Onsager's lower bound for Cf⁶⁴⁺

Cf⁶⁴⁺ (selenium-like californium) has 34 electrons and a fixed nucleus, with H = Σᵢ(−½∇ᵢ² − 98/rᵢ) + W (continuum, nonrelativistic, atomic units), where W sums 1/rᵢⱼ over 561 pairs. Bound its lowest energy E by replacing W with a one-electron potential.

Bounds are rounded outwards (lower ones down, upper ones up). Gaps and percentages come from the printed numbers.

The Hartree–Fock determinant [Ar] 3d¹⁰ 4s² 4p⁴ ³P gives E ≤ −26316. Its repulsion, 3996, is a spherical Hartree energy of 4319 less X = 323 for exchange and self-interaction. Dropping W leaves hydrogenic shells with 2, 8, 18 and 6 electrons, so E ≥ −98²(2/2 + 8/8 + 18/18 + 6/32) ≥ −30613.

Smear each electron into a unit cloud ∝ exp(−|x − xᵢ|²/s²). By Newton's theorem two clouds repel by at most 1/rᵢⱼ, and the 34 clouds minus any screening charge σ have positive Coulomb energy, a square that we drop. If σ is a sum of Gaussians with charges q and radii a,

W ≥ Σᵢu(rᵢ) − D,  u(r) = Σq erf(r/√(a² + s²))/r − 1/(√(2π)s),  D = ΣΣqq′/√(π(a² + a′²)).

The electrons are now independent, so E is at least the sum of the 34 lowest levels of −½∇² − 98/r + u, less D. One Gaussian, with q = 30.5, a = 0.096 and s = 0.032, makes u = 30.5 erf(r/√0.01024)/r − 1/(0.032√(2π)) and D = 30.5²/(0.096√(2π)) ≤ 3865.80. Sturm counts bound the levels from below, per electron: 1s² −4477.77, 2s² −914.05, 2p⁶ −903.35, 3s² −339.99, 3p⁶ −330.11, 3d¹⁰ −307.10, 4s² −183.24, 4p⁴ −178.78, so E ≥ −23016.98 − 3865.80 ≥ −26883.

Mean radii run from 0.015 to 0.30, so let each electron take, at each r, the allowed s that makes u largest. Each row refits the parameters (the first four rows start from the later ones), and its gap is measured from −26316.

Gaussians in σ | total charge | allowed widths | E ≥ | gap | gap/X | seconds
1 | 30.5 | 0.032 | −26883 | 567 | 1.76 | 0.6
4 | 34.1 | 0.029 | −26802 | 486 | 1.50 | 0.6
4 | 34 | 0.019, 0.048 | −26685 | 369 | 1.14 | 0.6
4 | 34.1 | 0.016, 0.033, 0.069 | −26656 | 340 | 1.05 | 0.6
1 | 29.5 | all | −26772 | 456 | 1.41 | 0.4
2 | 32.4 | all | −26632 | 316 | 0.978 | 0.5
3 | 33.7 | all | −26621 | 305 | 0.944 | 1
4 | 33.9 | all | −26619 | 303 | 0.938 | 2

Of the first row's gap, more Gaussians alone remove 14%, free widths alone 20%, and both 47%.

With the single width 0.029, (q, a) = (1.4, 0.031), (4.3, 0.043), (17.9, 0.1), (10.5, 0.23) gives D ≤ 3997.19 and, per electron, the lower bounds 1s² −4447.10, 2s² −906.75, 2p⁶ −891.40, 3s² −337.18, 3p⁶ −327.60, 3d¹⁰ −306.79, 4s² −176.39, 4p⁴ −171.88, so E ≥ −22804.26 − 3997.19 ≥ −26802.

The last row's (q, a) = (1.7, 0.015), (5.8, 0.041), (17.8, 0.11), (8.6, 0.25) gives D ≤ 4146.52 (the unrounded sum of self-energies near 76.9, 327, 1149, 118 and cross terms near 255, 308, 65.9, 992, 222, 632). At a few radii, with one term for each Gaussian and the smeared electron's self-energy last, adding the terms as rounded:

r | best s | u(r) | screened charge 98 − ru
0.01 | 0.011 | 94 + 151 + 181 + 39 − 36 = 429 | 93.7
0.02 | 0.013 | 72 + 142 + 179 + 39 − 31 = 401 | 90.0
0.05 | 0.022 | 33.7 + 101.1 + 167.9 + 38.2 − 18.1 = 322.8 | 81.9
0.1 | 0.037 | 17.0 + 57.4 + 138.3 + 36.5 − 10.8 = 238.4 | 74.2
0.2 | 0.069 | 8.5 + 29.0 + 86.4 + 31.2 − 5.8 = 149.3 | 68.1
0.5 | 0.21 | 3.40 + 11.59 + 35.50 + 16.68 − 1.90 = 65.27 | 65.4

Its lowest levels, beside those of the bare nucleus:

subshell | electrons | −98²/2n² | level ≥ | running sum
1s | 2 | −4802 | −4388.63 | −8777.26
2s | 2 | −1201 | −897.03 | −10571.32
2p | 6 | −1201 | −876.65 | −15831.22
3s | 2 | −534 | −332.60 | −16496.42
3p | 6 | −534 | −322.79 | −18433.16
3d | 10 | −534 | −304.61 | −21479.26
4s | 2 | −300 | −168.48 | −21816.22
4p | 4 | −300 | −163.93 | −22471.94

So E ≥ −22471.94 − 4146.52 ≥ −26619, and the gap of 303 is 1.2% of the upper bound's size and 7.6% of the repulsion. Deleting each Gaussian in turn, without refitting, costs 68, 347, 1200 and 120.

Evaluating each step in the determinant splits the gap (uncertified):

source | first row | last row
smearing | 274.2 | 133.8
square: clouds about their spherical mean | 211.1 | 166.0
square: that mean minus σ | 73.6 | 0.3
the rest: orbital relaxation, mesh and rounding | 8.1 | 2.9

The hole energy, u minus the potential of σ, stands in for exchange. Per electron:

orbital | ⟨r⟩ | s there | exchange | hole energy | ratio
1s | 0.015 | 0.012 | −34.6 | −52.7 | 1.5
2s | 0.064 | 0.026 | −14.3 | −24.8 | 1.7
2p | 0.054 | 0.024 | −14.2 | −27.7 | 2.0
3s | 0.16 | 0.054 | −7.04 | −12.8 | 1.8
3p | 0.15 | 0.051 | −6.89 | −13.6 | 2.0
3d | 0.13 | 0.045 | −6.68 | −14.6 | 2.2
4s | 0.30 | 0.11 | −2.95 | −6.51 | 2.2
4p | 0.29 | 0.11 | −2.85 | −6.76 | 2.4

Summed over the determinant's electrons, hole energies overshoot exchange by 36, 102, 131 and 23 in shells n = 1, 2, 3 and 4. The gap is 1.9 times the 4p orbital's binding energy, 161.